Ground-state bootstrap of two coupled Kerr oscillators and one linear mode

Bosonic modes a, b and c have, with no cut-off on the number of quanta,
  H = a†²a² − a†a + b†²b² − b†b + 2c†c − 2(a†b + b†a) − 2(a†c + c†a).
Bound its lowest eigenvalue E₀ on both sides.

Bounds, including derived ones, are rounded outwards (lower ones down, upper ones up). Widths, growth factors and percentages come from the printed numbers, and keep two significant digits.

H conserves a†a + b†b + c†c. Means are taken in a ground state, averaged over all phase rotations that fix H and complex conjugation, so they are real. The equations of motion are
  [a, H] = 2a†a² − a − 2b − 2c
  [b, H] = 2b†b² − 2a − b
  [c, H] = −2a + 2c
Stationarity, ⟨[O, H]⟩ = 0, gives
  O = a†b: −2⟨a†b†a²⟩ + 2⟨b†²ab⟩ − 2⟨a†a⟩ + 2⟨b†b⟩ + 2⟨c†b⟩ = 0
  O = c†a: 2⟨a†c†a²⟩ + 2⟨a†a⟩ − 3⟨c†a⟩ − 2⟨c†b⟩ − 2⟨c†c⟩ = 0
No operator lowers the ground energy, so ⟨O†[H, O]⟩ ≥ 0:
  O = a: −2⟨a†²a²⟩ + ⟨a†a⟩ + 2⟨b†a⟩ + 2⟨c†a⟩ ≥ 0
  O = a†: 2⟨a†²a²⟩ + 3⟨a†a⟩ − 2⟨b†a⟩ − 2⟨c†a⟩ − 1 ≥ 0
  O = b: −2⟨b†²b²⟩ + 2⟨b†a⟩ + ⟨b†b⟩ ≥ 0
  O = b†: 2⟨b†²b²⟩ − 2⟨b†a⟩ + 3⟨b†b⟩ − 1 ≥ 0
  O = a†a: 2⟨b†a⟩ + 2⟨c†a⟩ ≥ 0
  O = a†b: 2⟨a†²b†a²b⟩ − 2⟨a†b†²ab²⟩ + 2⟨a†b†a²⟩ + 4⟨a†b†ab⟩ − 2⟨b†²ab⟩ − 2⟨b†c†ab⟩ − 2⟨b†²b²⟩ + 2⟨b†a⟩ ≥ 0

For a short certificate, H equals −11.3 + Σ v†Gv, where the positive pivots of G's Gaussian elimination show that it is a sum of squares:
  v = (b†b, b†a, a†b, a†a, 1), G = [0.8166, −0.2141, 0.465, −0.4192, −1.0457; −0.2141, 0.2133, −0.1236, 0.4332, −0.9666; 0.465, −0.1236, 0.2748, −0.2577, −0.5616; −0.4192, 0.4332, −0.2577, 0.9102, −2.06225; −1.0457, −0.9666, −0.5616, −2.06225, 11.3], pivots ≈ 0.82, 0.16, 0.010, 0.0059, 0.086
    v†Gv = 0.9102a†²a² + 0.1755(a†²ab + a†b†a²) − 0.1236(a†²b² + b†²a²) − 0.3503a†b†ab + 0.2509(a†b†b² + b†²ab) + 0.8166b†²b² − 3.001a†a − 2(a†b + b†a) − b†b + 11.3
  v = (c, a), G = [2, −2; −2, 2.001], pivots ≈ 2.0, 0.0010
    v†Gv = 2.001a†a − 2(a†c + c†a) + 2c†c
  v = (b², ab, a²), G = [0.1834, −0.2509, 0.1236; −0.2509, 0.3503, −0.1755; 0.1236, −0.1755, 0.0898], pivots ≈ 0.18, 0.0071, 6.8×10⁻⁴
    v†Gv = 0.0898a†²a² − 0.1755(a†²ab + a†b†a²) + 0.1236(a†²b² + b†²a²) + 0.3503a†b†ab − 0.2509(a†b†b² + b†²ab) + 0.1834b†²b²
So E₀ ≥ −11.3. With squares only, the optimum has ⟨(a†a + b†b − 4)(a†a + b†b − 5)⟩ = −0.091, which no whole number of quanta allows. Imposing the sign of such products, near the mean numbers that diagonalization gives for the Kerr modes and their total, closes 0.66% of its distance from the best upper bound found below.

By themselves, squares O†O with O above weight 2 add nothing, since their leading terms can't cancel. They count in the rows that impose both ⟨O†O⟩ ≥ 0 and ⟨O†[H, O]⟩ ≥ 0, which do not use the products. The weights are 1 for a and b and 2 for c. The table has the least and greatest ⟨H⟩ that the constraints allow, for all O up to a weight, from exactly checked semidefinite duals. The width between them is relative to 2.06, the best upper bound's gain over the best coherent state, whose energy is about −8.333.

constraints | free moments | lower | upper | width | seconds
squares only | 12 | −11.1977 | none | — | 0.04
squares and such products | 12 | −11.1924 | none | — | 0.08
both, weight 2 | 18 | −11.196 | −3.25 | 3.9 | 0.08
both, weight 3 | 45 | −10.52 | −8.09 | 1.2 | 0.6
both, weight 4 | 88 | −10.3996 | −10.24 | 0.077 | 2
both, weight 5 | 153 | −10.3993 | −10.360 | 0.019 | 16
both, weight 6 | 251 | −10.39768578 | −10.372 | 0.012 | 150

A trial state with 18 oscillator states a mode gives E₀ ≤ −10.39768577. With constraints left out at weight 4, each bound's distance from the opposite end of the best interval, [−10.39768578, −10.39768577], grows by the factor in brackets:

restriction | lower | upper
O above weight 2 only annihilates | −11.192 (×410) | −3.69 (×43)
O above weight 2 has at most one creation operator | −10.4005 (×1.5) | −5.01 (×34)
no O above weight 2 mixes modes | −10.96 (×290) | −5.56 (×31)
⟨O†O⟩ only to weight 3 | −10.409 (×5.9) | −10.07 (×2.1)

With ⟨H⟩ at most the trial state's energy, the constraints bound other means, beside uncertified values.

mean of | certified at weight 4 | an optimum with squares only
a†a | [2.609, 2.663] | 2.75
b†b | [1.969, 2.001] | 2.00
c†c | [2.16, 2.35] | 2.75
a†²a² | [5.28, 5.54] | 5.44
a†b + b†a | [4.370, 4.449] | 4.51
a†b†ab | [4.72, 4.92] | 4.92

The best coherent state, rounded to a = 1.5, b = 1.3 and c = 1.5, gives E₀ ≤ −8.321. The ratio ⟨a†²a²⟩/⟨a†a⟩² is in [0.744, 0.814], so the number distribution is narrower than Poisson's. The covariance of a†a and b†b is negative, in [−0.61, −0.21].